Raising a lower bound a few operators at a time: two C–Cl σ bonds of chloroform with its C–Cl4 bond stretched to 3.65 Å

Chloroform (CHCl₃, SMILES ClC(Cl)Cl, with its heavy atoms numbered from the left), with its C–Cl4 bond stretched from 1.77 to 3.65 Å. Bond lengths in Å: Cl1–C 1.77. We keep 4 electrons in 4 atom-centred combinations of RHF/6-31G* orbitals, and freeze the other 54. They are 1 = sp(Cl1→C), 2 = sp(C→Cl1), 3 = p(C→Cl4), 4 = p(Cl4→C).

Let a_p and b_p remove an up and a down electron from orbital p, and E_pq = a_p†a_q + b_p†b_q. Then H = Σ h_pq E_pq + ½ Σ (pq|rs) (E_pq E_rs − δ_qr E_ps) is defined by these rounded integrals, with h_pq = h_qp and (pq|rs) = (qp|rs) = (rs|pq). Any others are set to zero. That can drop small repulsion integrals. With that and the rounding, this H is only a model of the active space. Energies are in millihartree.
h11 = −1490, h22 = −1644, h33 = −1360, h44 = −1024, h12 = −385, h13 = 11, h14 = 10, h23 = −67, h24 = 7, h34 = −19
(11|11) = 641, (11|22) = 425, (11|33) = 320, (11|44) = 133, (22|22) = 764, (22|33) = 546, (22|44) = 160, (33|33) = 548, (33|44) = 173, (44|44) = 475
(12|12) = 16, (13|13) = 3, (23|23) = 48, (34|34) = 3
(11|12) = 32, (11|13) = −7, (11|14) = −6, (11|23) = −2, (11|34) = −12, (22|12) = 31, (22|23) = 5, (22|24) = −3, (22|34) = −18, (33|12) = 4, (33|13) = 6, (33|23) = 13, (33|24) = −3, (33|34) = −11, (44|12) = 2, (44|13) = 2, (44|23) = 6, (44|34) = 8
(13|23) = −2, (23|24) = −3, (23|34) = 3

E₀ is the lowest energy of this finite-basis H for N↑ = 2 up and N↓ = 2 down electrons. Write u_p = a_p†a_p and d_p = b_p†b_p for the occupations. ⟨H⟩ is linear in the moments, the expectation values of normal-ordered products, which make up the reduced density matrices (RDMs). As H is real, we can take the state to be real, so that a product and its adjoint have the same moment. We also average every state over exchanging up and down, so that ⟨d1⟩ = ⟨u1⟩ and so on. Minimizing ⟨H⟩ over all values of the moments that meet a chosen set of necessary conditions is a semidefinite program, and gives a lower bound (the variational 2-RDM method, or bootstrap).

The N-representability conditions that we impose are:
- Sum rules: ⟨(N↑ − 2)X⟩ = ⟨(N↓ − 2)X⟩ = 0, where X is 1, a_p†a_q or b_p†b_q.
- Products of occupations have the moments of some probability distribution over determinants. Any other moment has the box bounds ±0.5.
- The square O†O has ⟨O†O⟩ ≥ 0 for every real combination O of the operators in a chosen basis, so that their moment matrix ⟨A†B⟩ is positive semidefinite. It has a block for each way of changing N↑ and N↓, up to exchanging them: a†a (with b†b and 1), a†b, aa, ba, a†a†, a†b†, a and a†. Complete blocks give the P (pair), Q (hole pair) and G (particle–hole) conditions.

This H is small enough to diagonalize, so we do that first. To make a trial state, we take the main kets of the exact lowest state, and optimize and round their amplitudes. This trial state, which we don't normalize, gives an upper bound. In its kets, pq creates the singlet pair a_p†b_q† + a_q†b_p†, and pp creates a_p†b_p†.
ψ = 20|12 34⟩ + 19|11 34⟩ + 14|22 34⟩ + 12|12 44⟩ + 10|22 44⟩ + 9|11 44⟩ + 4|11 24⟩ + 4|11 33⟩ + 4|12 33⟩ − 4|14 22⟩ + 2|22 33⟩ + |13 44⟩ + |14 23⟩
Its energy is U ≈ −4387.461. The orbitals hold 1.11, 0.91, 0.85 and 1.13 electrons. By the gap we mean U minus the lower bound, and by a gain or loss a rise or fall of the lower bound. We also solve with complete blocks beforehand, and use that bound and E₀ to judge our progress and decide when to stop.

We start with the operators that act on a single orbital:
Complete blocks: a, a†
Block a†a: 1, u1, u2, u3, u4, d1, d2, d3, d4
Block a†b: a1†b1, a2†b2, a3†b3, a4†b4
Block ba: b1a1, b2a2, b3a3, b4a4
Block a†b†: a1†b1†, a2†b2†, a3†b3†, a4†b4†
The bound is then −4960.

At each step we look for single operators or small groups that would rule out the current minimizer, and shortlist them, mainly by cheap estimates that use ψ. We try each candidate by solving again, and keep the one that raises the bound most per operator. Those that we show or work through are picked afterwards: the winner, and a sample that favours large gains and violations. Choices are made before rounding, and ties or very near ties are broken arbitrarily. Gains, losses and computed bounds follow from the rounded gaps, so a very small gain or loss shows as zero. Moments, matrix entries, weights and other diagnostics are each rounded from unrounded values, so they can disagree in the last digits, or show as zero when small. Numbers are computed in floating point unless they are called proved. Proved bounds are rounded outwards, and the windows between them come from the printed numbers. By the minimizer we mean the optimal moments, taken near their analytic centre if they aren't unique.

The dual solution is a certificate: it writes ⟨H⟩ as the bound plus nonnegative terms, such as weighted squares. A term's slack is its value in ψ, so the slacks add up to the gap and show where the bound, or ψ, falls short. In a tight certificate, an operator's square can therefore have a large weight only if the operator nearly annihilates ψ. A certificate's split into squares isn't unique, so squares that we quote in different places can come from different splits. In tables, O combines the new operators, and perhaps some already in the basis, so that its square has a negative average at the minimizer.

Step 1. The gap is 573. We try 51 candidates, and show 7.
The off-diagonal moments that lower the minimizer's energy most, relative to ψ, are ⟨d1a1†a2⟩ = −0.5 (0.27 in ψ; coefficient 128 in ⟨H⟩, counting every term with this moment), ⟨a2†b3†b2a3⟩ = −0.5 (−0.01 in ψ; coefficient 96 in ⟨H⟩), ⟨d3a2†a3⟩ = −0.5 (0.00 in ψ; coefficient 52 in ⟨H⟩) and ⟨d2a3†a4⟩ = 0.5 (0.15 in ψ; coefficient −72 in ⟨H⟩).
add | O | ⟨O†O⟩ | in ψ | gain
a2†a3, b2†b3 | a2†a3 + b2†b3 − 0.7 u1 | −2.2 | 0.61 | 78
a3†a4 | u2 − a3†a4 − d4 | −1.5 | 1.2 | 90
b3†b4 | u1 − u4 − b3†b4 | −1.5 | 1.2 | 90
a1†b2 | a1†b2 − 0.8 a1†b1 | −1.3 | 0.01 | 17
a4†b3 | a4†b3 − 0.8 a4†b4 | −1.3 | 0.16 | 72
a1†b2† | a1†b1† + 0.8 a1†b2† | −1.3 | <0.01 | 106
a4†b3† | a4†b4† + 0.8 a4†b3† | −1.3 | 0.16 | 84
We keep a1†b2†, which puts a pair into sp(Cl1→C) and sp(C→Cl1). The operator a1†b2† + 0.9 a2†b2† puts an electron into the bonding combination of sp(Cl1→C) and sp(C→Cl1), φ1 + 0.9φ2 (where φ_p is orbital p), which already holds 0.99 up electrons. So its square averages to only 0.0093 in ψ, against 0.29 for a1†b2† alone. The new certificate has a1†b2† in the square of a1†b1† + 0.96 a2†b2† + 0.35 a1†b2† − 0.07 a3†b3†, with weight 160, and its cross terms with a1†b2† supply 112 of the coefficient 128 of ⟨d1a1†a2⟩ in ⟨H⟩.

Step 2. The gap is 467. We try 50 candidates, and show 9.
Terms with most slack, taking at most one from each block: the square of a1†b1† + 0.74 a2†b2† + 0.3 a1†b2† − 0.03 a3†b3† + … with weight 214 has 78; 76(0.5 + ⟨d4a3†a4⟩) has 56.
(a) The minimizer has ⟨d4a3†a4⟩ = −0.5 (0.24 in ψ; coefficient 32 in ⟨H⟩), ⟨u2a3†a4⟩ = 0.5 (0.15 in ψ; coefficient −60 in ⟨H⟩), ⟨u2⟩ = 0.49, ⟨u4⟩ = 0.50, ⟨u2d4⟩ = 0.49 and ⟨u3u4⟩ = 0.00. For O = u2 − a3†a4 − d4,
⟨O†O⟩ = ⟨u2⟩ + [⟨u4⟩ − ⟨u3u4⟩] + ⟨u4⟩ − 2⟨u2a3†a4⟩ − 2⟨u2d4⟩ + 2⟨d4a3†a4⟩ = 0.49 + 0.50 + 0.50 − 1.00 − 0.98 − 1.00 = −1.49, against 1.2 in ψ.
Adding a3†a4 would constrain ⟨d4a3†a4⟩, ⟨d2a3†a4⟩, ⟨u2a3†a4⟩ and ⟨d1a3†a4⟩, whose box-bound terms have slack 56 + 10 + 4 + 1 = 71. It gains 89.
(b) The minimizer has ⟨u3⟩ = 0.50, ⟨u3d4⟩ = 0.49, ⟨u4d4⟩ = 0.01 and ⟨a3†a4⟩ = 0.49. For O = a4†b4† + 0.8 a4†b3†,
⟨O†O⟩ = [1 − 2⟨u4⟩ + ⟨u4d4⟩] + 0.64[1 − ⟨u3⟩ − ⟨u4⟩ + ⟨u3d4⟩] + 1.6[⟨d4a3†a4⟩ − ⟨a3†a4⟩] = 0.01 + 0.31 − 1.58 = −1.26, against 0.16 in ψ.
Adding a4†b3† would constrain ⟨d4a3†a4⟩ and ⟨a2†b2†b4a3⟩, whose box-bound terms have slack 56 + 6 = 62. It gains 82.
Gains from other candidates: a1†a2 → 75; a1†a3 → 30; a2†a3 → 50; a3†a2 → 49; a4†b3 → 75; a2†b3† → 18; a3†b4† → 82.
We keep a3†a4, which moves an electron from p(Cl4→C) to p(C→Cl4).

Step 3. The gap is 378. We try 53 candidates, and show 12.
(a) The minimizer has ⟨a2†b3†b2a3⟩ = −0.49 (−0.01 in ψ; coefficient 96 in ⟨H⟩), ⟨a2†b2†b4a3⟩ = 0.5 (0.00 in ψ; coefficient −12 in ⟨H⟩), ⟨u2u3⟩ = 0.48 (0.19 in ψ), ⟨u2⟩ = 0.49, ⟨u4⟩ = 0.51 and ⟨u2u4⟩ = 0.01. For O = b3†b2 + 0.8 a3†a2 − 0.5 a2†a4,
⟨O†O⟩ = 1.64[⟨u2⟩ − ⟨u2u3⟩] + 0.25[⟨u4⟩ − ⟨u2u4⟩] + 1.6⟨a2†b3†b2a3⟩ − ⟨a2†b2†b4a3⟩ = 0.02 + 0.13 − 0.78 − 0.50 = −1.13, against 0.49 in ψ.
Adding a2†a4, a3†a2 and b3†b2 would constrain ⟨d1a2†a3⟩, ⟨u1a2†a3⟩, ⟨d3a2†a3⟩, ⟨u3a2†a4⟩ and 8 more, whose box-bound terms have slack 15 + 14 + 14 + 10 + 29 = 82. They gain 119, and separately they gain 33, 62 and 55.
(b) The minimizer has ⟨u1d1⟩ = 0.02 (0.26 in ψ), ⟨d1a1†a2⟩ = 0.42 (0.27 in ψ; coefficient 128 in ⟨H⟩) and ⟨u1d2⟩ = 0.48. For O = b1a1 − 0.6 b2a1,
⟨O†O⟩ = ⟨u1d1⟩ + 0.36⟨u1d2⟩ − 1.2⟨d1a1†a2⟩ = 0.02 + 0.17 − 0.50 = −0.31, against 0.042 in ψ.
Adding b2a1 gains 74.
(c) The minimizer has ⟨d1a1†a3⟩ = 0.5 (−0.02 in ψ; coefficient −28 in ⟨H⟩), ⟨d3a1†a3⟩ = −0.5 (0.00 in ψ; coefficient 24 in ⟨H⟩), ⟨u1⟩ = 0.51, ⟨u3⟩ = 0.49, ⟨u1d3⟩ = 0.49, ⟨u3d3⟩ = 0.00, ⟨a1†a3⟩ = 0.00 and ⟨a1†b1†b3a3⟩ = 0.00. For O = a1†b1† − a1†b3† − a3†b3†,
⟨O†O⟩ = [1 − 2⟨u1⟩ + ⟨u1d1⟩] + [1 − ⟨u1⟩ − ⟨u3⟩ + ⟨u1d3⟩] + [1 − 2⟨u3⟩ + ⟨u3d3⟩] − 2[⟨d1a1†a3⟩ − ⟨a1†a3⟩] − 2⟨a1†b1†b3a3⟩ + 2[⟨d3a1†a3⟩ − ⟨a1†a3⟩] = 0.00 + 0.49 + 0.02 − 1.00 + 0.00 − 1.00 = −1.49, against 0.63 in ψ.
Adding a1†b3† would constrain ⟨d1a1†a3⟩, ⟨d1a2†a3⟩ and ⟨d3a1†a3⟩, whose box-bound terms have slack 19 + 15 + 8 = 42. It gains 27.
Gains from other candidates: a2†a3, a2†a4 and b2†b3 → 131; a3†a1 → 31; a3†a2 → 62; b1†b2 → 71; b3†b2 → 55; a1†b3 → 26; a2a1 and a3a1 → 16; b3a2 → 16; a4†b1† → 14.
We keep b2a1, which takes a pair from sp(Cl1→C) and sp(C→Cl1). The operator b2a1 − 0.9 b1a1 takes an electron from the antibonding combination of sp(C→Cl1) and sp(Cl1→C), φ2 − 0.9φ1, which holds only 0.02 down electrons. So its square averages to only 0.018 in ψ, against 0.30 for b2a1 alone. The new certificate has b2a1 in the square of b2a1 − 0.81 b1a1 − 0.61 b2a2 − 0.06 b3a3, with weight 266.

Step 4. The gap is 304. We try 52 candidates, and show 7.
Terms with most slack: the square of a2†b2 − 0.68 a3†b3 − 0.26 a1†b1 + 0.04 a4†b4 with weight 68 has 44; 36(0.5 − ⟨d1a1†a3⟩) has 19; 32(0.5 − ⟨d1a2†a3⟩) has 15.
Off the diagonal, the energy is lowered most by ⟨a2†b3†b2a3⟩ = −0.38 (−0.01 in ψ; coefficient 96 in ⟨H⟩), ⟨a2†a3⟩ = 0.18 (0.05 in ψ; coefficient −268 in ⟨H⟩), ⟨d3a2†a3⟩ = −0.5 (0.00 in ψ; coefficient 52 in ⟨H⟩) and ⟨a1†b2†b1a2⟩ = −0.34 (0.29 in ψ; coefficient 32 in ⟨H⟩).
The minimizer has ⟨d3a2†a3⟩ = −0.5 (0.00 in ψ; coefficient 52 in ⟨H⟩), ⟨u2d3⟩ = 0 and ⟨u3d3⟩ = 0.00. For O = b3a2 + b3a3,
⟨O†O⟩ = ⟨u2d3⟩ + ⟨u3d3⟩ + 2⟨d3a2†a3⟩ = 0.00 + 0.00 − 1.00 = −1.00, against 0.20 in ψ.
Adding b3a2 would constrain ⟨d3a2†a3⟩ and ⟨d2a2†a3⟩, whose box-bound terms have slack 14 + 2 = 16. It gains 15.
Other candidates:
add | O | ⟨O†O⟩ | in ψ | gain
a2†a3 | a2†a3 + 0.8 d3 − 0.7 u1 | −1.3 | 0.44 | 49
a3†a2 | a3†a2 + 0.8 d3 − 0.7 u1 | −1.3 | 0.47 | 55
a4†a2, b4†b2 | a4†a2 − d3 + b4†b2 + 0.9 u1 | −3.7 | 0.94 | 23
b2†b3 | b2†b3 + 0.8 u3 − 0.7 d1 | −1.3 | 0.44 | 55
a1†b3 | a1†b3 + 0.7 a1†b1 − 0.7 a3†b3 | −1.4 | 0.51 | 25
b1a2 | b1a1 − 0.9 b2a1 − 0.9 b1a2 | −0.74 | 0.22 | 25
We keep a3†a2, which moves an electron from sp(C→Cl1) to p(C→Cl4). The new certificate has a3†a2 in the square of a3†a2 + 0.99 u2 − 0.6 d1 + 0.24 a3†a4 + …, with weight 50, and its cross terms with a3†a2 supply all of the coefficient −24 of ⟨u3a2†a4⟩ in ⟨H⟩.

Step 5. The gap is 249.0. We try 50 candidates, and show 12.
(a) The minimizer has ⟨a1†b2†b1a2⟩ = −0.33 (0.29 in ψ; coefficient 32 in ⟨H⟩), ⟨u1d1⟩ = 0.21, ⟨u1d2⟩ = 0.33 and ⟨d1a1†a2⟩ = 0.26. For O = b1a1 − 0.9 b2a1 − 0.9 b1a2,
⟨O†O⟩ = ⟨u1d1⟩ + 1.62⟨u1d2⟩ − 3.6⟨d1a1†a2⟩ + 1.62⟨a1†b2†b1a2⟩ = 0.21 + 0.53 − 0.94 − 0.53 = −0.73, against 0.22 in ψ.
Adding b1a2 gains 25.2.
(b) The minimizer has ⟨d2a1†a3⟩ = 0.5 (−0.02 in ψ; coefficient 0 in ⟨H⟩), ⟨u4a1†a3⟩ = −0.48 (0.00 in ψ; coefficient 8 in ⟨H⟩), ⟨u2d4⟩ = 0.45 (0.27 in ψ), ⟨u1⟩ = 0.54, ⟨u2⟩ = 0.46, ⟨u4⟩ = 0.57 and ⟨u1u3⟩ = 0.11. For O = a3†a1 − d2 + 0.9 u4,
⟨O†O⟩ = [⟨u1⟩ − ⟨u1u3⟩] + ⟨u2⟩ + 0.81⟨u4⟩ − 2⟨d2a1†a3⟩ + 1.8⟨u4a1†a3⟩ − 1.8⟨u2d4⟩ = 0.43 + 0.46 + 0.46 − 1.00 − 0.86 − 0.81 = −1.32, against 0.79 in ψ.
Adding a3†a1 gains 33.6.
Gains from other candidates: a1†a3 → 29.7; b1†b3 → 30.0; b3†b2 → 29.6; b3†b4 → 9.8; b4†b2 → 19.4; a1†b3 → 25.1; a2†b1 → 31.7; b3a1 → 20.8; b4a2 → 9.7; a2†b1† → 25.2.
We keep a3†a1, which moves an electron from sp(Cl1→C) to p(C→Cl4). The operator a3†a1 − 1.1 a3†a2 takes an electron from the antibonding combination of sp(Cl1→C) and sp(C→Cl1), φ1 − 1.1φ2, which holds only 0.02 up electrons. So its square averages to only 0.036 in ψ, against 0.32 for a3†a1 alone. The new certificate has a3†a1 in the square of d1 + 0.84 u2 − 0.4 a3†a1 + 0.31 a3†a2 − 2.2 + …, with weight 65, and its cross terms with a3†a1 supply 16 of the coefficient 24 of ⟨u3a1†a2⟩ in ⟨H⟩.

Step 6. The gap is 215.4. We try 51 candidates, and show 12.
(a) The minimizer has ⟨a1†b3†b2a3⟩ = 0.5 (0.00 in ψ; coefficient −8 in ⟨H⟩), ⟨a2†b3†b2a3⟩ = −0.38 (−0.01 in ψ; coefficient 96 in ⟨H⟩), ⟨u1⟩ = 0.54, ⟨u2⟩ = 0.46, ⟨u1u3⟩ = 0.14, ⟨u2u3⟩ = 0.29, ⟨a1†a2⟩ = 0.47 and ⟨u3a1†a2⟩ = 0.33. For O = b3†b2 + 0.8 a3†a2 − 0.7 a3†a1,
⟨O†O⟩ = 1.64[⟨u2⟩ − ⟨u2u3⟩] + 0.49[⟨u1⟩ − ⟨u1u3⟩] + 1.6⟨a2†b3†b2a3⟩ − 1.4⟨a1†b3†b2a3⟩ − 1.12[⟨a1†a2⟩ − ⟨u3a1†a2⟩] = 0.28 + 0.20 − 0.61 − 0.70 − 0.16 = −0.99, against 0.27 in ψ.
Adding b3†b2 gains 36.9.
(b) The minimizer has ⟨a2†b3†b4a3⟩ = −0.5 (0.01 in ψ; coefficient 12 in ⟨H⟩), ⟨d2a2†a4⟩ = 0.5 (0.01 in ψ; coefficient −12 in ⟨H⟩), ⟨u3⟩ = 0.43, ⟨u2d2⟩ = 0.13, ⟨u2d4⟩ = 0.43 and ⟨u3d3⟩ = 0.00. For O = a4†b2 + 0.7 a2†b2 − 0.7 a3†b3,
⟨O†O⟩ = [⟨u2⟩ − ⟨u2d4⟩] + 0.49[⟨u2⟩ − ⟨u2d2⟩] + 0.49[⟨u3⟩ − ⟨u3d3⟩] − 1.4⟨d2a2†a4⟩ + 1.4⟨a2†b3†b4a3⟩ + 0.98⟨a2†b3†b2a3⟩ = 0.03 + 0.16 + 0.21 − 0.70 − 0.70 − 0.37 = −1.37, against 0.50 in ψ.
Adding a4†b2 gains 11.8.
Gains from other candidates: b1†b2 → 3.5; b3†b4 → 9.3; b4†b2 → 17.1; b4†b3 → 27.4; a2†b1 → 31.8; a3†b4 → 21.4; b1a2 → 25.3; b3a4 → 19.3; a2†b1† → 25.3; a3†b2† → 9.1.
We keep b3†b2, which moves an electron from sp(C→Cl1) to p(C→Cl4).

If a square averages to −v at the minimizer, forcing it up to zero should raise the bound by about kv²/2, where k is its stiffness. A new operator often gains more than that, since it allows other squares too. One extra solve gives the stiffness of every square: 1/k = gᵀ(∇²Φ)⁻¹g, where g is the gradient of that average with respect to the independent moments, and Φ = −μ Σ log det is the interior-point solver's barrier, summed over the blocks and scalar inequalities, at the central path's point with μ = gap/200. These estimates can be a poor guide, so we leave them out at steps where box bounds account for much of the gap.

Step 7. The gap is 178.5. We try 50 candidates, and show 9.
Slack in each block or other part of the certificate, leaving out any that rounds to zero: box bounds 44, determinants 27, a†a 51, a†b 25, ba 4, a†b† 8, a 9, a† 11.
Terms with most slack: the square of a3†a2 + 0.97 b3†b2 − 0.76 d1 − 0.5 d2 + … with weight 41 has 29; the square of a1†b1 − 0.87 a2†b2 − 0.15 a3†b3 + 0.03 a4†b4 with weight 19 has 19; 24(0.5 − ⟨d1a1†a4⟩) has 12.
(a) The minimizer has ⟨d1a1†a4⟩ = 0.5 (−0.02 in ψ; coefficient −24 in ⟨H⟩), ⟨u1d1⟩ = 0.20 and ⟨u1d4⟩ = 0.37. For O = b1a1 − 0.8 b1a4,
⟨O†O⟩ = ⟨u1d1⟩ + 0.64⟨u1d4⟩ − 1.6⟨d1a1†a4⟩ = 0.20 + 0.24 − 0.80 = −0.36, against 0.49 in ψ.
Adding b1a4 would give the enlarged matrix the lowest eigenvalue −0.35, whose eigenvector's square has stiffness 46, which suggests a gain of 2.8. It gains 5.4.
(b) The minimizer has ⟨a2†b4†b3a3⟩ = −0.5 (0.01 in ψ; coefficient 12 in ⟨H⟩), ⟨u2⟩ = 0.48, ⟨u3⟩ = 0.42, ⟨u4⟩ = 0.58, ⟨u2u3⟩ = 0.06, ⟨u3u4⟩ = 0.00, ⟨a3†a4⟩ = 0.47 and ⟨d4a2†a3⟩ = 0.15. For O = a4†a3 + 0.8 b3†b2 − 0.7 u4,
⟨O†O⟩ = [⟨u3⟩ − ⟨u3u4⟩] + 0.64[⟨u2⟩ − ⟨u2u3⟩] + 0.49⟨u4⟩ + 1.6⟨a2†b4†b3a3⟩ − 1.4⟨a3†a4⟩ − 1.12⟨d4a2†a3⟩ = 0.42 + 0.27 + 0.28 − 0.80 − 0.66 − 0.17 = −0.66, against 0.38 in ψ.
Adding a4†a3 would give eigenvalue −0.55 and stiffness 230, so we expect 35. It gains 27.6.
(c) The minimizer has ⟨a1†b2†b1a2⟩ = −0.32 (0.29 in ψ; coefficient 32 in ⟨H⟩), ⟨u1d2⟩ = 0.33 and ⟨d1a1†a2⟩ = 0.26. For O = b1a1 − 0.9 b2a1 − 0.9 b1a2,
⟨O†O⟩ = ⟨u1d1⟩ + 1.62⟨u1d2⟩ − 3.6⟨d1a1†a2⟩ + 1.62⟨a1†b2†b1a2⟩ = 0.20 + 0.53 − 0.94 − 0.52 = −0.73, against 0.22 in ψ.
Adding b1a2 would give eigenvalue −0.33 and stiffness 2500, so we expect 136. It gains 24.8.
Gains from other candidates: a4†a2 → 16.1; b4†b2 → 16.1; b4†b3 → 24.3; a1†b2 → 25.4; a2†b1 → 26.1; b4a2 → 10.1.
We keep a4†a3, which moves an electron from p(C→Cl4) to p(Cl4→C). The new certificate has a4†a3 in the square of u4 + 0.79 u1 − 0.25 a4†a3 − 0.11 b3†b2 − 1.99 + …, with weight 211, and its cross terms with a4†a3 supply all of the coefficient 12 of ⟨a2†b4†b3a3⟩ in ⟨H⟩.

Step 8. The gap is 150.9. We try 52 candidates, and show 13.
(a) The minimizer has ⟨d3a2†a4⟩ = 0.5 (0.00 in ψ; coefficient −12 in ⟨H⟩), ⟨u2⟩ = 0.48, ⟨u3⟩ = 0.36 and ⟨u2u4⟩ = 0.38. For O = b4†b2 − 0.8 u3,
⟨O†O⟩ = [⟨u2⟩ − ⟨u2u4⟩] + 0.64⟨u3⟩ − 1.6⟨d3a2†a4⟩ = 0.10 + 0.23 − 0.80 = −0.47, against 0.47 in ψ.
Adding b4†b2 gains 15.7.
(b) The minimizer has ⟨a1†b2†b1a2⟩ = −0.33 (0.29 in ψ; coefficient 32 in ⟨H⟩), ⟨u1⟩ = 0.52, ⟨u1d2⟩ = 0.33, ⟨u2d2⟩ = 0.15, ⟨a1†a2⟩ = 0.48 and ⟨d2a1†a2⟩ = 0.23. For O = a2†b2† + 0.9 a1†b2† + 0.9 a2†b1†,
⟨O†O⟩ = [1 − 2⟨u2⟩ + ⟨u2d2⟩] + 1.62[1 − ⟨u1⟩ − ⟨u2⟩ + ⟨u1d2⟩] + 3.6[⟨d2a1†a2⟩ − ⟨a1†a2⟩] + 1.62⟨a1†b2†b1a2⟩ = 0.19 + 0.53 − 0.90 − 0.53 = −0.71, against 0.21 in ψ.
Adding a2†b1† gains 24.9.
(c) The minimizer has ⟨u1d1⟩ = 0.19 and ⟨d1a1†a2⟩ = 0.25. For O = a2†b1 + 0.9 a1†b1 − 0.9 a2†b2,
⟨O†O⟩ = [⟨u1⟩ − ⟨u1d2⟩] + 0.81[⟨u1⟩ − ⟨u1d1⟩] + 0.81[⟨u2⟩ − ⟨u2d2⟩] − 1.8⟨d1a1†a2⟩ − 1.8[⟨a1†a2⟩ − ⟨d2a1†a2⟩] + 1.62⟨a1†b2†b1a2⟩ = 0.19 + 0.27 + 0.27 − 0.45 − 0.45 − 0.53 = −0.70, against 0.22 in ψ.
Adding a2†b1 gains 26.5.
Gains from other candidates: a4†a2 → 16.8; a1†b2 → 26.3; a3†b4 → 6.1; a4†b2 → 5.3; b3a1 → 3.4; b4a1 → 15.1; b1a2 → 25.2; b4a2 → 5.7; a1†b4† → 13.4; a2†b4† and a4†b2† → 6.5.
We keep a2†b1, which moves an electron from sp(Cl1→C) to sp(C→Cl1) and flips its spin. The operator a2†b1 + 1.1 a1†b1 puts an electron into the bonding combination of sp(C→Cl1) and sp(Cl1→C), φ2 + 1.1φ1, which already holds 0.99 up electrons. So its square averages to only 0.011 in ψ, against 0.26 for a2†b1 alone. The new certificate has a2†b1 in the square of a2†b1 + 0.56 a1†b1 − 0.26 a2†b2 + 0.03 a3†b3, with weight 319.

Step 9. The gap is 124.4. We try 51 candidates, and show 9.
Terms with most slack: the square of b3†b2 + 0.87 a3†a2 − 0.55 u1 + 0.5 a3†a4 + … with weight 36 has 25; 24(0.5 − ⟨d1a1†a4⟩) has 12; the square of a1† + 0.97 a2† + 0.22 a3† − 0.07 a4† with weight 162 has 9.
Off the diagonal, the energy is lowered most by ⟨a2†b3†b2a3⟩ = −0.28 (−0.01 in ψ; coefficient 96 in ⟨H⟩), ⟨a2†a3⟩ = 0.15 (0.05 in ψ; coefficient −268 in ⟨H⟩) and ⟨d1a1†a4⟩ = 0.5 (−0.02 in ψ; coefficient −24 in ⟨H⟩).
add | O | ⟨O†O⟩ | in ψ | gain
a4†a2 | a4†a2 − 0.7 d3 + 0.6 d1 | −1.0 | 0.42 | 16.9
b2†b4 | b2†b4 − 0.8 u3 + 0.7 u1 | −0.93 | 0.60 | 15.8
b4†b2 | b4†b2 − 0.7 u3 + 0.6 u1 | −1.0 | 0.42 | 15.5
a4†b2 | a4†b2 + 0.8 a2†b2 − 0.7 a4†b4 | −1.3 | 0.57 | 4.9
b4a1 | b4a1 − 0.9 b1a1 + 0.8 b2a1 | −1.4 | 0.36 | 14.9
b4a3, b3a4 | b2a2 − 0.8 b4a3 − 0.8 b3a4 | −1.4 | 1.2 | 14.9
a2†b4† | a4†b4† + 0.8 a2†b4† | −0.65 | 0.18 | 5.6
a3†b4† | a2†b2† − 0.9 a3†b4† | −0.41 | 0.59 | 11.7
a4†b2† | a4†b4† + 0.8 a4†b2† | −0.65 | 0.18 | 5.6
We keep a4†a2, which moves an electron from sp(C→Cl1) to p(Cl4→C).

Step 10. The gap is 107.5. We try 50 candidates, and show 10.
add | lowest eigenvector of the enlarged matrix | eigenvalue −v | eigenvector's square in ψ | k | kv²/2 | gain
a4†a1 | 0.7 a4†a1 − 0.5 d1 + 0.3 d3 + 0.3 a3†a1 + … | −0.58 | 0.12 | 100 | 17 | 15.9
b1†b4 | 0.7 b1†b4 − 0.6 u1 + 0.4 u3 + 0.2 u4 + … | −0.41 | 0.19 | 71 | 6.0 | 8.0
b2†b3 | 0.7 b2†b3 − 0.7 a4†a2 + 0.2 a4†a3 − 0.1 d1 + … | −0.42 | 0.16 | 200 | 18 | 10.3
a1†b2 | 0.7 a1†b2 + 0.4 a2†b2 − 0.3 a4†b4 − 0.3 a3†b3 + … | −0.25 | 0.024 | 34 | 1.1 | 8.5
a4†b3 | 0.7 a4†b3 − 0.5 a4†b4 + 0.5 a3†b3 + 0.2 a2†b2 + … | −0.29 | 0.29 | 110 | 4.6 | 8.6
b2a3 | 0.6 b2a2 − 0.6 b2a3 − 0.4 b2a1 − 0.3 b3a3 + … | −0.10 | 0.043 | 380 | 1.9 | 3.6
b4a3, b3a4 | 0.6 b2a2 − 0.5 b4a3 − 0.5 b3a4 + 0.3 b3a3 + … | −0.74 | 0.35 | 45 | 12 | 13.3
a1†b4† | 0.7 a1†b4† − 0.7 a1†b1† + 0.2 a4†b4† + 0.1 a2†b2† + … | −0.53 | 0.11 | 67 | 9.4 | 12.4
a4†b1† | 0.7 a4†b1† − 0.7 a1†b1† + 0.2 a4†b4† − 0.1 a1†b2† + … | −0.55 | 0.10 | 51 | 7.7 | 11.5
a4†b3† | 0.7 a2†b2† − 0.6 a4†b3† − 0.3 a4†b4† + 0.2 a1†b2† + … | −0.35 | 0.12 | 43 | 2.6 | 10.3
We keep a4†a1, which moves an electron from sp(Cl1→C) to p(Cl4→C). The operator a4†a1 − 1.1 a4†a2 takes an electron from the antibonding combination of sp(Cl1→C) and sp(C→Cl1), φ1 − 1.1φ2, which holds only 0.02 up electrons. So its square averages to only 0.030 in ψ, against 0.24 for a4†a1 alone. The new certificate has a4†a1 in the square of a4†a1 − 0.95 a4†a2 + 0.27 a4†a3 − 0.21 d1 + …, with weight 56, and its cross terms with a4†a1 supply all of the coefficient −24 of ⟨d1a1†a4⟩ in ⟨H⟩.

Step 11. The gap is 91.6. We try 50 candidates, and show 9.
Off the diagonal, the energy is lowered most by ⟨a2†b3†b2a3⟩ = −0.28 (−0.01 in ψ; coefficient 96 in ⟨H⟩), ⟨a2†a3⟩ = 0.14 (0.05 in ψ; coefficient −268 in ⟨H⟩) and ⟨a2†b2†b4a3⟩ = 0.5 (0.00 in ψ; coefficient −12 in ⟨H⟩).
add | eigenvector | −v | in ψ | k | kv²/2 | gain
a1†a2 | 0.6 a1†a2 + 0.4 d3 − 0.4 d4 + 0.3 u2 + … | −0.24 | 0.13 | 46 | 1.3 | 9.5
a2†a3, b4†b2 | 0.7 b4†b2 − 0.5 a2†a3 + 0.3 a4†a2 + 0.2 a4†a1 + … | −0.53 | 0.24 | 25 | 3.5 | 10.4
b2†b3 | 0.7 a4†a2 − 0.6 b2†b3 − 0.2 a4†a3 + 0.2 d2 + … | −0.43 | 0.17 | 210 | 19 | 10.1
a1†b2 | 0.7 a1†b2 − 0.4 a4†b4 − 0.4 a3†b3 + 0.3 a2†b2 + … | −0.37 | 0.038 | 27 | 1.8 | 11.7
b4a3, b3a4 | 0.6 b2a2 − 0.5 b4a3 − 0.5 b3a4 + 0.2 b3a3 + … | −0.72 | 0.35 | 39 | 10 | 10.6
a1†b4† | 0.7 a1†b1† − 0.6 a1†b4† + 0.4 a1†b2† − 0.2 a4†b4† + … | −0.14 | 0.064 | 200 | 2.0 | 2.9
a2†b4† | 0.6 a2†b2† + 0.5 a4†b4† + 0.4 a2†b4† + 0.3 a1†b2† + … | −0.078 | 0.064 | 33 | 0.1 | 2.4
a3†b4† | 0.7 a2†b2† − 0.6 a3†b4† − 0.3 a4†b4† + 0.2 a1†b2† + … | −0.34 | 0.13 | 34 | 2.0 | 11.2
a3†b4†, a4†b3† | 0.6 a2†b2† − 0.5 a3†b4† − 0.5 a4†b3† − 0.3 a4†b4† + … | −0.71 | 0.38 | 34 | 8.6 | 15.4
We keep a1†b2, which moves an electron from sp(C→Cl1) to sp(Cl1→C) and flips its spin. To see why a1†b2 and a2†b2 go together, note that a1†b2|22 34⟩ = −a2†b2|12 34⟩. These kets have amplitudes 14 and 20 in ψ, so they cancel in a1†b2 + 0.7 a2†b2. Its square averages to 0.0021 in ψ, against 0.16 for a1†b2 alone. The new certificate has a1†b2 in the square of a2†b2 + 0.77 a1†b2 − 0.68 a2†b1 − 0.14 a1†b1 + …, with weight 217, and its cross terms with a1†b2 supply 48 of the coefficient 128 of ⟨d1a1†a2⟩ in ⟨H⟩.

Step 12. The gap is 79.9. We try 50 candidates, and show 9.
Slack by part: box bounds 8, a†a 48, a†b 8, ba 1, a†b† 7, a 1, a† 7.
Terms with most slack: the square of u4 + 0.85 d4 + 0.48 d1 − 1.62 + … with weight 236 has 28; the square of a1† + 0.95 a2† + 0.23 a3† − 0.04 a4† with weight 130 has 7; the square of a2†b2 + 0.66 a1†b2 − 0.44 a2†b1 − 0.4 a3†b3 + … with weight 49 has 7.
(a) The minimizer has ⟨a2†b2†b4a3⟩ = 0.5 (0.00 in ψ; coefficient −12 in ⟨H⟩), ⟨u2⟩ = 0.46, ⟨u3⟩ = 0.38, ⟨u2u3⟩ = 0.18 and ⟨u2u4⟩ = 0.25. For O = a4†a2 − b2†b3,
⟨O†O⟩ = [⟨u2⟩ − ⟨u2u4⟩] + [⟨u3⟩ − ⟨u2u3⟩] − 2⟨a2†b2†b4a3⟩ = 0.21 + 0.20 − 1.00 = −0.59, against 0.43 in ψ.
Adding b2†b3 would give eigenvalue −0.44 and stiffness 190, so we expect 18. It gains 13.7.
(b) The minimizer has ⟨u2d2⟩ = 0.15 and ⟨u3d4⟩ = 0.35. For O = b2a2 − 0.8 b3a4,
⟨O†O⟩ = ⟨u2d2⟩ + 0.64⟨u3d4⟩ − 1.6⟨a2†b2†b4a3⟩ = 0.15 + 0.22 − 0.80 = −0.43, against 0.42 in ψ.
Adding b3a4 would give eigenvalue −0.34 and stiffness 39, so we expect 2.3. It gains 5.7.
(c) The minimizer has ⟨d3a1†a2⟩ = −0.03 (0.21 in ψ; coefficient 16 in ⟨H⟩) and ⟨u1a2†a3⟩ = 0.11 (0.05 in ψ; coefficient −8 in ⟨H⟩). For A = a2†a1, B = u2, C = a3†a1 and D = d3,
⟨A†A⟩ = ⟨u1⟩ − ⟨u1u2⟩ = 0.502
⟨A†B⟩ = ⟨a1†a2⟩ = 0.476, ⟨B†B⟩ = ⟨u2⟩ = 0.464
⟨A†C⟩ = −⟨u1a2†a3⟩ = −0.111, ⟨B†C⟩ = ⟨u2a1†a3⟩ = 0.020, ⟨C†C⟩ = ⟨u1⟩ − ⟨u1u3⟩ = 0.37
⟨A†D⟩ = ⟨d3a1†a2⟩ = −0.027, ⟨B†D⟩ = ⟨u2d3⟩ = 0.069, ⟨C†D⟩ = ⟨d3a1†a3⟩ = −0.16, ⟨D†D⟩ = ⟨u3⟩ = 0.38
So O = A − B + 0.5C + 0.4D has ⟨O†O⟩ = −0.10, against 0.20 in ψ.
Adding a2†a1 would give eigenvalue −0.13 and stiffness 210, so we expect 1.8. It gains 7.5.
Gains from other candidates: a2†a4 → 5.0; b1†b2 → 12.0; a4†b3 → 5.6; b4a3 → 5.7; b4a3 and b3a4 → 9.7; a3†b4† → 11.7.
We keep b2†b3, which moves an electron from p(C→Cl4) to sp(C→Cl1). The new certificate has b2†b3 in the square of u1 + 0.89 d1 − 0.78 b2†b3 − 1.68 + …, with weight 44.

Step 13. The gap is 66.2. We try 50 candidates, and show 9.
Off the diagonal, the energy is lowered most by ⟨a2†a3⟩ = 0.14 (0.05 in ψ; coefficient −268 in ⟨H⟩), ⟨d3a3†a4⟩ = 0.19 (0.08 in ψ; coefficient −44 in ⟨H⟩), ⟨d4a3†a4⟩ = 0.10 (0.24 in ψ; coefficient 32 in ⟨H⟩) and ⟨a3†b4†b3a4⟩ = −0.36 (0.41 in ψ; coefficient 6 in ⟨H⟩).
add | eigenvector | −v | in ψ | k | kv²/2 | gain
a1†a2 | 0.6 a1†a2 − 0.4 d4 + 0.3 d3 − 0.3 u1 + … | −0.28 | 0.11 | 25 | 1.0 | 9.9
b1†b2 | 0.6 b1†b2 − 0.4 d1 − 0.3 u4 + 0.3 a4†a3 + … | −0.34 | 0.079 | 12 | 0.7 | 9.4
b3†b4 | 0.5 a3†a4 + 0.5 b3†b4 − 0.4 d3 − 0.3 u3 + … | −0.24 | 0.34 | 130 | 3.7 | 7.0
a1†b3 | 0.6 a1†b1 + 0.6 a1†b3 + 0.3 a2†b2 − 0.3 a3†b3 + … | −0.070 | 0.13 | 11 | <0.1 | 1.4
a2†b3 | 0.7 a2†b2 + 0.5 a1†b1 + 0.4 a1†b2 − 0.2 a2†b3 + … | −0.019 | 0.0070 | 28 | <0.1 | 0.0
a4†b3 | 0.7 a4†b3 + 0.5 a3†b3 − 0.5 a4†b4 + 0.2 a2†b2 + … | −0.29 | 0.25 | 140 | 5.9 | 6.3
b1a3 | 0.8 b1a1 − 0.4 b2a1 − 0.3 b1a3 − 0.3 b2a2 + … | −0.039 | 0.049 | 24 | <0.1 | 0.0
b4a3, b3a4 | 0.6 b3a3 − 0.5 b3a4 − 0.5 b4a3 + 0.2 b4a4 + … | −0.29 | 0.27 | 68 | 2.9 | 5.2
a4†b3† | 0.8 a4†b4† + 0.4 a4†b3† − 0.3 a2†b2† − 0.2 a1†b2† + … | −0.090 | 0.017 | 780 | 3.2 | 7.7
We keep a1†a2, which moves an electron from sp(C→Cl1) to sp(Cl1→C).

Steps 14 to 22, showing only what we keep:
step | gap | add | O | ⟨O†O⟩ | in ψ | gain
14 | 56.3 | a2†a1 | a2†a1 − 0.8 u2 − 0.8 d3 + 0.4 u1 | −0.18 | 0.16 | 19.5
15 | 36.8 | a4†b3 | a4†b3 + 0.7 a3†b3 − 0.7 a4†b4 | −0.49 | 0.60 | 16.3
16 | 20.53 | a2†a3 | a4†a2 − b2†b3 + 0.8 u2 − 0.6 a2†a3 − 0.5 a2†a1 + 0.4 a3†a1 | −0.041 | 0.41 | 4.72
17 | 15.81 | a1†a3 | a1†a3 + a2†a3 + 0.6 b2†b3 − 0.5 a4†a2 − 0.2 d1 | −0.055 | 0.14 | 3.11
18 | 12.70 | a2†a4 | a2†a3 + 0.7 a1†a3 − 0.5 a2†a4 + 0.4 b3†b2 − 0.1 d1 | −0.022 | 0.086 | 2.25
19 | 10.45 | a4†b3† | a4†b4† + 0.8 a3†b3† + 0.5 a4†b3† | −0.12 | 0.028 | 0.94
20 | 9.51 | b3†b4, b4†b3 | u2 − 0.9 a2†a1 − 0.6 b4†b3 − 0.5 b3†b4 + 0.3 u4 | −0.26 | 0.20 | 1.76
21 | 7.75 | a1†a4 | a1†a4 + 0.9 a2†a4 − 0.9 b4†b3 + 0.7 a4†a3 + 0.4 d4 − 0.2 d1 | −0.050 | 0.028 | 0.88
22 | 6.87 | b3†b1 | a3†a2 + b3†b2 − 0.9 a3†a1 − 0.9 b3†b1 | −0.13 | 0.062 | 1.10

With 23 operators added, the bound is −4393.23 and the gap is 5.77. We stop here to keep the program small.

To judge what completing one block would gain, we can add up kv²/2 over the negative eigenvectors that it would have at the last minimizer:
block | lowest eigenvalue | Σ kv²/2 | gain
a†a | −0.044 | <0.01 | 1.30
a†b | −0.046 | 0.01 | 0.99
aa | −0.0023 | 0.13 | 0.22
ba | −0.050 | <0.01 | 0.93
a†a† | −0.0023 | 0.13 | 0.22
a†b† | −0.041 | <0.01 | 1.18
Completing every block, which gives all of P, Q and G, would leave a gap of 2.969. Adding the T1 and T2 conditions as well, ⟨O†O + OO†⟩ ≥ 0 for every cubic O, would leave 1.544.

A cheaper search takes the candidate with the highest score per operator at each step, without trying the others. Let −v be the lowest eigenvalue that the candidate's block would have at the minimizer, and s the average in ψ of that eigenvector's square. From the same start, each score picks up to 13 operators, and stops sooner if it finds no candidate that fits. These are its picks, and the gap after each:
By the violation v: a1†b2 → 556; a4†b3 → 492; a2†a3 → 446; b4†b2 → 422; b3†b1 → 392; a1†b2† → 266.5; b1†b2 → 181.8; b4†b3 → 146.6; b4†b1 → 122.8; a3†a2 → 104.5; b3†b2 → 61.5; a2†a1 → 31.6; a3†b4 → 26.28.
By the relative violation v/(v + s): a1†b2† → 467; a1†a3 → 437; a2†a3 → 388; b2a1 → 317; a3†b4† → 238.2; b4a3 → 217.9; b1a2 → 188.5; a3†b4 → 170.4; a1†b2 → 166.4; b4a2 → 153.9; b4a1 → 134.4; b3a2 → 114.3; b3a1 → 101.4.
By their product v²/(v + s): a1†b2 → 556; a2†a3 → 510; a4†b3 → 446; b3†b1 → 416; a1†b2† → 291.1; a1†a2 → 209.8; b4†b2 → 182.9; b4†b3 → 146.8; a4†b1† → 132.7; a4†b2† → 108.7; a1†b4† → 107.6; b4†b1 → 93.6; a2†b1 → 70.9.
The search above left 56.3 after 13 operators.

The sum-of-squares certificate for the conditions that we chose, rounded to rational numbers and verified in exact arithmetic, proves E₀ ≥ −4393.24. These are some of its main squares:
weight | operator | slack
640 | u1 − 0.55 a1†a2 + 0.46 a2†a1 − 0.82 + … | 1.0
391 | u2 + 0.55 a1†a2 − 0.41 a2†a1 − 0.3 d4 + … | 0.8
218 | d2 + 0.99 d1 + 0.28 b3†b2 − 1.25 + … | 0.6
111 | u4 + 0.83 d4 − 0.47 a4†a3 − 0.99 + … | 0.4
110 | a1†b1† + 0.61 a1†b2† + 0.1 a3†b3† − 0.1 a2†b2† + … | 0.2
60 | a1†a3 + 0.97 a2†a3 + 0.71 a3†a2 − 0.51 a3†a1 + … | 1.6
Note that a1†a2|12 34⟩ = u1|11 34⟩. These kets have amplitudes 20 and 19 in ψ, so they cancel in a1†a2 − 1.1 u1. Its square averages to 0.055 in ψ, against 0.44 for a1†a2 alone.

With the trial state, we have proved −4393.24 ≤ E₀ ≤ −4387.46, a window of 5.78. Our earlier diagonalization gave E₀ ≈ −4389.00, so the lower bound is off by 4.24 and the upper by 1.54.